Ten s and d bosons between the U(5), O(6) and SU(3) limits: the lowest L = 2 level

In the interacting boson model of a nucleus, ten bosons occupy one s and five d states. With n_d the number of d bosons, d̃_m = (−1)^m d_(−m) and T_k = [d† × d̃] coupled to rank k,
H = 8 n_d − Q·Q, Q = d†s + s†d̃ − 0.4 (√7/2) T₂,
in units of the quadrupole strength. Bound E, the lowest energy with angular momentum L = 2.

After allowing for any numerical error, bounds are rounded outwards (lower ones down, upper ones up), and gaps come from the printed numbers. In the pair matrices, diagonal elements are rounded down, and the others away from zero.

Q = 0.6 Q′ + 0.4 Q″ mixes generators of O(6) and SU(3), so Q·Q = 0.6 Q′·Q′ + 0.4 Q″·Q″ − 0.42 T₂·T₂. In the labels σ of O(6) and τ of O(5), Q′·Q′ = σ(σ + 4) − τ(τ + 3), while Q″·Q″ = C/2 − 3L(L + 1)/8 with the SU(3) Casimir C = λ² + μ² + λμ + 3λ + 3μ, and T₂·T₂ = [4n_d(n_d + 5) − 4τ(τ + 3) + L(L + 1)]/14. So at L = 2, H = f − 0.6 σ(σ + 4) − 0.2 C, with f = 8.6 n_d + 0.12 n_d² + 0.48 τ(τ + 3) + 1.08, and E is at least the sum of the parts' minima. This L allows τ = 1, 2, 4, 5, 7, … with n_d = τ, τ + 2, …, and f is least at n_d = 1, τ = 1. With σ ≤ 10 and C ≤ 20·23 (at λ = 20, μ = 0), E ≥ 11.72 − 84 − 92 ≥ −164.28. The first two parts both conserve τ, and together are tridiagonal in n_d, since σ(σ + 4) = 10·14 − P†P with P = d̃·d̃ − s². At τ = 1 the diagonal is (−29.08, −20.52, −1.4, 28.28, 68.52) and the off-diagonal −0.6·(√1008, √1512, √1320, √624), with no eigenvalue below −50.34. Next, τ = 2 has none below −43.74, τ = 4 none below −24.54 and τ = 5 none below −12.06, nor do the remaining τ. So E ≥ −50.34 − 92 ≥ −142.34.

H is also a sum over 45 pairs, once one-body terms are shared among 9 partners. On the pair states (s², d²) of spin 0, (sd, d²) of spin 2 and d² of spin 4, the pair Hamiltonian, rounded so that its lowest eigenvalues can only fall, is [−1.1112, −4.4722; −4.4722, 0.9333], [−1.8089, 1.4967; 1.4967, 1.6133] and 1.3333, with lowest eigenvalues ≥ −4.6765, −2.3712 and 1.3333. So E ≥ 45·(−4.6765) ≥ −210.45. Fixing ⟨L·L⟩ = 6 gives −142.83. That optimum is no state, since its unrounded moments give ⟨|d†s − s†d̃|²⟩ ≈ −91 and ⟨T₃·T₃⟩ ≈ −13.

Squares of one-body operators can't be negative, so they can be subtracted from H first, as can any multiple of L·L − 6, which vanishes in this sector. The best choice, rounded, is O₁†·O₁ + 0.61 T₃·T₃ + 0.412 (L·L − 6), with O₁ = −0.25 d†s + 0.39 s†d̃ + 0.07 (√7/2) T₂. The pair matrices become [−1.1257, −4.0362; −4.0362, 6.8483], [−2.3907, 1.4784; 1.4784, 2.3931] and −2.8095, with lowest eigenvalues ≥ −2.8121, −2.8108 and −2.8095. So E ≥ 45·(−2.8121) ≥ −126.55. Unrounded, the bound is −126.51. Reoptimized, it falls to −127.71 without the squares of rank 2 and −127.01 without T₃·T₃, while any other one kind can be left out to these digits.

The lowest L = 2 states of the three symmetry limits, and diagonalization (189 states), give upper bounds. The relaxations' moments are uncertified.
source | bound on E | ⟨n_d⟩ | ⟨n_d²⟩ | ⟨Q·Q⟩
U(5) vibrator | ≤ −56.27 | 1.00 | 1.00 | 64.28
O(6) γ-soft rotor | ≤ −105.00 | 4.27 | 20.96 | 139.19
SU(3) rotor | ≤ −100.99 | 6.37 | 42.96 | 151.94
diagonalization | ≤ −122.00 | 4.14 | 19.79 | 155.10
with squares (40 ms) | ≥ −126.51 | 3.94 | 20.39 | 158.02
pairs and L·L (20 ms) | ≥ −142.83 | 3.36 | 33.63 | 169.73
So −126.51 ≤ E ≤ −122.00, with the lower bound from the unrounded squares, which aren't printed. Relative to the quadrupole energy 155.10, the gaps are 27% for the separate Casimirs, 13% for the tridiagonal bound, 13% for pairs with ⟨L·L⟩ fixed and 2.9% with squares.

Two lower bounds and the upper bound, for even L up to 8:
L | tridiagonal | with squares | E ≤
0 | −147.90 | −128.96 | −125.44
2 | −142.34 | −126.51 | −122.00
4 | −133.22 | −120.64 | −114.49
6 | −120.63 | −110.97 | −103.32
8 | −104.66 | −97.60 | −88.79
E(2) − E(0) lies between −1.07 and 6.96, so these bounds don't order the two.